Sums of squares for a spin-½ chain of period two with XXX, ZZZ, XX, XZ and ZZ terms

Each cell n ∈ ℤ has two spins ½, with Pauli matrices (Xₙ, Yₙ, Zₙ) and (X′ₙ, Y′ₙ, Z′ₙ), and

H = Σₙ [−X′ₙXₙ₊₁X′ₙ₊₁ − Z′ₙZₙ₊₁Z′ₙ₊₁ + 2 X′ₙXₙ₊₁ + 0.25 X′ₙZₙ₊₁ + 1.5 Z′ₙZₙ₊₁].

Bound the ground-state energy per cell, e, by writing H as a constant plus squares.

Bounds are rounded outwards (lower ones down, upper ones up), but values after ≈ are rounded to the nearest. Gaps come from the printed numbers.

Term by term, e ≥ −5.75. Anticommuting terms do better: (−X′₁X₂X′₂ + 1.5Z′₂Z₃)² = 3.25 and (−Z′₁Z₂Z′₂ + 2X′₂X₃ + 0.25X′₂Z₃)² = 5.0625, so e ≥ −√3.25 − 2.25 ≥ −4.053.

A square A†A has a nonnegative mean, and a Pauli string's lies in [−1, 1]. Write ≃ for equality once summed over translates.
A = 9 + 8X′₂X₃ + X′₂Z₃ − 4Z′₁Z₂Z′₂ has A†A = 162 + 144X′₂X₃ + 18X′₂Z₃ − 72Z′₁Z₂Z′₂ ≃ 162 + 144X′₁X₂ + 18X′₁Z₂ − 72Z′₁Z₂Z′₂.
B = 7 + 6Z′₂Z₃ − 4X′₁X₂X′₂ has B†B = 101 + 84Z′₂Z₃ − 56X′₁X₂X′₂ ≃ 101 + 84Z′₁Z₂ − 56X′₁X₂X′₂.
The summand of H is then ≃ (1/72) A†A + (1/56) B†B − 227/56, so e ≥ −227/56 ≈ −4.0536. That does no better than the anticommuting sets.

Matrix-product states of bond dimension χ give e ≤ −3.977 (χ = 2), −3.9892 (χ = 4) and −3.9896 (χ = 8 to 32). From its unrounded means, the best has ⟨A†A⟩ = 2.16 and ⟨B†B⟩ = 1.9. With their weights these contribute 0.0300 + 0.0339 = 0.0639, which up to rounding is its excess over −227/56. The best product state found has −3.0129, which puts the correlation energy at about 0.9767. Gaps to −3.9896 below are fractions of that.

A semidefinite program finds the best squares built from all strings, of limited length, in a window of sites (ordered 1, 1′, 2, …), with leftover terms of H bounded by their size:

most factors | most sites spanned | window | strings | e ≥ | gap | time
1 | 1 | 4 | 13 | −5.509 | 156% | 0.01 s
1 | 1 | 12 | 37 | −5.509 | 156% | 0.02 s
2 | 2 | 4 | 40 | −4.297 | 31% | 0.02 s
2 | 2 | 10 | 112 | −3.9988 | 0.94% | 0.5 s
2 | 3 | 6 | 100 | −3.9958 | 0.63% | 0.2 s
3 | 3 | 4 | 112 | −4.034 | 4.5% | 0.1 s
3 | 3 | 6 | 208 | −3.9918 | 0.23% | 3 s
2 | 3 | 10 | 184 | −3.9925 | 0.30% | 4 s

So −3.9918 ≤ e ≤ −3.9896. The lower bound comes from the row (3, 3, 6), by a separate certificate that is not printed. The row (2, 3, 6) falls from −3.9958 to −3.99651 when the squares may not use Xₙ anywhere, −3.9965 without X′ₙ, −3.9965 without Y′ₙXₙ₊₁, −3.9965 without Z′ₙ, −3.9964 without Zₙ, −3.9964 without Y′ₙ, −3.9963 without Y′ₙZₙ₊₁ and −3.9962 without Z′ₙZₙ₊₁. Other strings, which it uses no more than these, were not tested.

uncertified mean | best row's optimum | trial state
X′ₙXₙ₊₁X′ₙ₊₁ | 0.459 | 0.455
Z′ₙZₙ₊₁Z′ₙ₊₁ | 0.342 | 0.338
X′ₙXₙ₊₁ | −0.923 | −0.925
X′ₙZₙ₊₁ | −0.129 | −0.129
Z′ₙZₙ₊₁ | −0.875 | −0.876